Seven strictly correlated electrons in a row of three model atoms

On a continuous line, the density ρ is a sum of normalized peaks, with weights 2 for exp(−1.5|x|), 2.1 for exp(−3|x − 3|) and 2.9 for exp(−1.5|x − 8|). Pairs at distance d repel with w = 1/d. V is the least mean repulsion of any plan, a joint distribution of the seven positions with density ρ.

Bounds on the repulsion are rounded outwards (lower ones down, upper ones up). Gaps come from the printed numbers.

Let N(x) be the mean number to the left of x. For falling, convex w, Seidl's plan is optimal (Colombo, De Pascale and Di Marino): draw t uniformly from (0, 1), and put the electrons where N(x) = t, t + 1, t + 2, t + 3, t + 4, t + 5 and t + 6. It keeps the count in every interval as steady as whole numbers allow. Here the electrons' territories meet at x = 0.00, 1.99, 2.99, 3.79, 7.68 and 8.25.

To bound its energy, cut t into K equal slices. Since w is convex, a pair's mean repulsion in a slice is at least w at its mean distance (Jensen), and at most the chord of w there, drawn across all distances that the positions' ranges allow (w at the least, if they are unbounded). For K = 5, with the chords from unrounded positions:
t | ranges of the positions | mean positions | repulsion ≥ | ≤
0 to 0.2 | −∞ to −1.07, 0.00 to 0.15, 1.99 to 2.48, 2.99 to 3.05, 3.79 to 6.22, 7.68 to 7.82, 8.25 to 8.40 | −1.740, 0.071, 2.284, 3.020, 4.854, 7.751, 8.319 | 8.05 | 9.61
0.2 to 0.4 | −1.07 to −0.61, 0.15 to 0.34, 2.48 to 2.69, 3.05 to 3.14, 6.22 to 6.95, 7.82 to 7.93, 8.40 to 8.59 | −0.8155, 0.2398, 2.5986, 3.0952, 6.6495, 7.8731, 8.4878 | 9.31 | 9.85
0.4 to 0.6 | −0.61 to −0.34, 0.34 to 0.61, 2.69 to 2.82, 3.14 to 3.25, 6.95 to 7.29, 7.93 to 8.02, 8.59 to 8.86 | −0.467, 0.466, 2.761, 3.192, 7.134, 7.976, 8.714 | 9.94 | 10.44
0.6 to 0.8 | −0.34 to −0.15, 0.61 to 1.06, 2.82 to 2.91, 3.25 to 3.42, 7.29 to 7.51, 8.02 to 8.13, 8.86 to 9.32 | −0.240, 0.811, 2.870, 3.330, 7.409, 8.073, 9.063 | 9.70 | 10.21
0.8 to 1 | −0.15 to 0.00, 1.06 to 1.99, 2.91 to 2.99, 3.42 to 3.79, 7.51 to 7.68, 8.13 to 8.25, 9.32 to ∞ | −0.072, 1.491, 2.952, 3.572, 7.602, 8.185, 9.987 | 8.66 | 9.84

Averaging over the slices, with the last upper bound standing for V in gap/V:
K | V ≥ | V ≤ | gap/V | time
1 | 8.38 | no bound | – | 0.02 s
2 | 8.80 | 14.22 | 59% | 0.03 s
5 | 9.132 | 9.990 | 9.3% | 0.06 s
20 | 9.239 | 9.306 | 0.72% | 0.2 s
100 | 9.2470 | 9.2515 | 0.049% | 1 s
500 | 9.24750 | 9.24792 | 0.0045% | 5 s

The dual certificate is the Kantorovich potential u, whose slope at x is the leftward force from the other electrons when one is at x. With u(−∞) = 0, uncertified and from unrounded positions:
x | ρ | N(x) | the others | u′ | u
−3 | 0.017 | 0.011 | 0.0, 2.0, 3.0, 3.8, 7.7, 8.3 | 0.22 | 1.03
−2 | 0.075 | 0.050 | 0.0, 2.2, 3.0, 4.0, 7.7, 8.3 | 0.39 | 1.32
−1 | 0.33 | 0.223 | 0.2, 2.5, 3.1, 6.4, 7.8, 8.4 | 0.92 | 1.91
0 | 1.5 | 1.000 | −5.9, 2.0, 3.0, 3.8, 7.7, 8.2 | 0.44 | 3.04
1 | 0.34 | 1.780 | −0.2, 2.9, 3.4, 7.5, 8.1, 9.3 | −0.23 | 2.54
2 | 0.23 | 2.003 | −4.0, 0.0, 3.0, 3.8, 7.7, 8.2 | 1.11 | 2.93
3 | 3.2 | 3.040 | −2.2, 0.0, 2.1, 3.9, 7.7, 8.3 | −0.31 | 5.88
4 | 0.17 | 4.049 | −2.0, 0.0, 2.2, 3.0, 7.7, 8.3 | −1.27 | 2.67
5 | 0.033 | 4.113 | −1.5, 0.1, 2.3, 3.0, 7.8, 8.3 | −0.24 | 2.04
6 | 0.11 | 4.172 | −1.2, 0.1, 2.4, 3.0, 7.8, 8.4 | 0.24 | 2.04
7 | 0.49 | 4.424 | −0.6, 0.4, 2.7, 3.2, 7.9, 8.6 | 1.36 | 2.72
8 | 2.2 | 5.550 | −0.4, 0.5, 2.8, 3.2, 7.2, 8.8 | −0.11 | 4.89
9 | 0.49 | 6.676 | −0.3, 0.7, 2.9, 3.3, 7.4, 8.1 | −1.60 | 2.47
10 | 0.11 | 6.928 | −0.1, 1.6, 3.0, 3.6, 7.6, 8.2 | −0.56 | 1.52
11 | 0.024 | 6.984 | 0.0, 1.9, 3.0, 3.7, 7.7, 8.2 | −0.28 | 1.13

Moving the peaks, with their shapes fixed (K = 200):
centres | V ≥ | V ≤
0, 1.5, 4 | 13.6471 | 13.6490
0, 2.25, 6 | 10.6475 | 10.6493
0, 4.5, 12 | 7.9641 | 7.9659
0, 6, 16 | 7.3690 | 7.3711